Anticommutation bounds for the Kitaev model in a field on a Möbius ladder with 4 rungs

With Pauli matrices X, Y, Z on 8 sites, H is the sum of
XᵢXⱼ on i–j = 1–5, 2–3, 4–8, 6–7
3YᵢYⱼ on i–j = 1–2, 3–4, 5–6, 7–8
2ZᵢZⱼ on i–j = 1–8, 2–6, 3–7, 4–5
−2Zᵢ on every site
Bound its lowest eigenvalue E₀.

Bounds, including those on the stars' eigenvalues, are rounded outwards (lower ones down, upper ones up). Percentages come from the printed bounds.

The 20 terms alone give E₀ ≥ −4×1 − 4×3 − 12×2 = −40. If strings P anticommute in pairs, (Σ cP)² = Σ c². Split H into such groups, and add up their minima:
  X₁X₅ + 3Y₅Y₆ − 2Z₅ ≥ −√14
  X₂X₃ + 3Y₁Y₂ + 2Z₂Z₆ ≥ −√14
  X₄X₈ + 3Y₃Y₄ + 2Z₄Z₅ ≥ −√14
  X₆X₇ + 3Y₇Y₈ − 2Z₇ ≥ −√14
  the 8 terms left, one by one, ≥ −16
So E₀ ≥ −4×√14 − 8×2 ≥ −30.967.

Halving some terms between two groups does better:
  0.5X₁X₅ + 1.5Y₁Y₂ − 2Z₁ ≥ −√6.5
  0.5X₁X₅ + 1.5Y₅Y₆ − 2Z₅ ≥ −√6.5
  0.5X₂X₃ + 1.5Y₁Y₂ − 2Z₂ ≥ −√6.5
  0.5X₂X₃ + 1.5Y₃Y₄ − 2Z₃ ≥ −√6.5
  0.5X₄X₈ + 1.5Y₃Y₄ + 2Z₄Z₅ ≥ −√6.5
  0.5X₄X₈ + 1.5Y₇Y₈ − 2Z₈ ≥ −√6.5
  0.5X₆X₇ + 1.5Y₅Y₆ − 2Z₆ ≥ −√6.5
  0.5X₆X₇ + 1.5Y₇Y₈ + 2Z₃Z₇ ≥ −√6.5
  the 4 terms left, one by one, ≥ −8
So E₀ ≥ −8×√6.5 − 4×2 ≥ −28.397.

Or split H into stars, each with the field on a site and half of each of its bonds. Their lowest eigenvalues are at least −3.392 for {1…8}, so E₀ ≥ −27.136.

From above, take a stabilizer state with Z₅ = Z₆ = Z₇ = Z₈ = +1 and Y₁Y₂ = Y₃Y₄ = −1. The other 14 terms average 0, as each anticommutes with one of these (X₁X₅ with Z₅, X₂X₃ with Y₁Y₂, X₄X₈ with Z₈, X₆X₇ with Z₆, Y₅Y₆ with Z₅, Y₇Y₈ with Z₇, Z₁Z₈ with Y₁Y₂, Z₂Z₆ with Y₁Y₂, …). So E₀ ≤ −2×3 − 4×2 = −14.

Diagonalization certifies −17.34086 ≤ E₀ ≤ −17.34085. Relative to that upper bound, the groups are 64% off, the stars 56% and the stabilizer state 19%. A moment bound minimizes ⟨H⟩ requiring only ⟨O†O⟩ ≥ 0, for O in the span of 1 and:
  the 24 single Paulis (32 moments after symmetry): E₀ ≥ −24.875, 43% off
  the 20 terms, knowing only which anticommute (Lovász): E₀ ≥ −27.130, 56% off
  the terms, with their true products (49 moments): E₀ ≥ −18.479, 6.6% off
  + all strings on a site or bond (347 moments, 0.2 s): E₀ ≥ −17.657, 1.8% off
  + products of touching terms (456 moments, 0.3 s): E₀ ≥ −17.456, 0.66% off
  + products of any two terms (1003 moments, 4 s): E₀ ≥ −17.34143, 0.0033% off

Uncertified means of each type of term:
term | Lovász | last relaxation | a ground state
XX | −0.147 | −0.185 | −0.185
YY | −0.442 | −0.810 | −0.810
ZZ | −0.885 | 0.050 | 0.050
Z | 0.885 | 0.455 | 0.455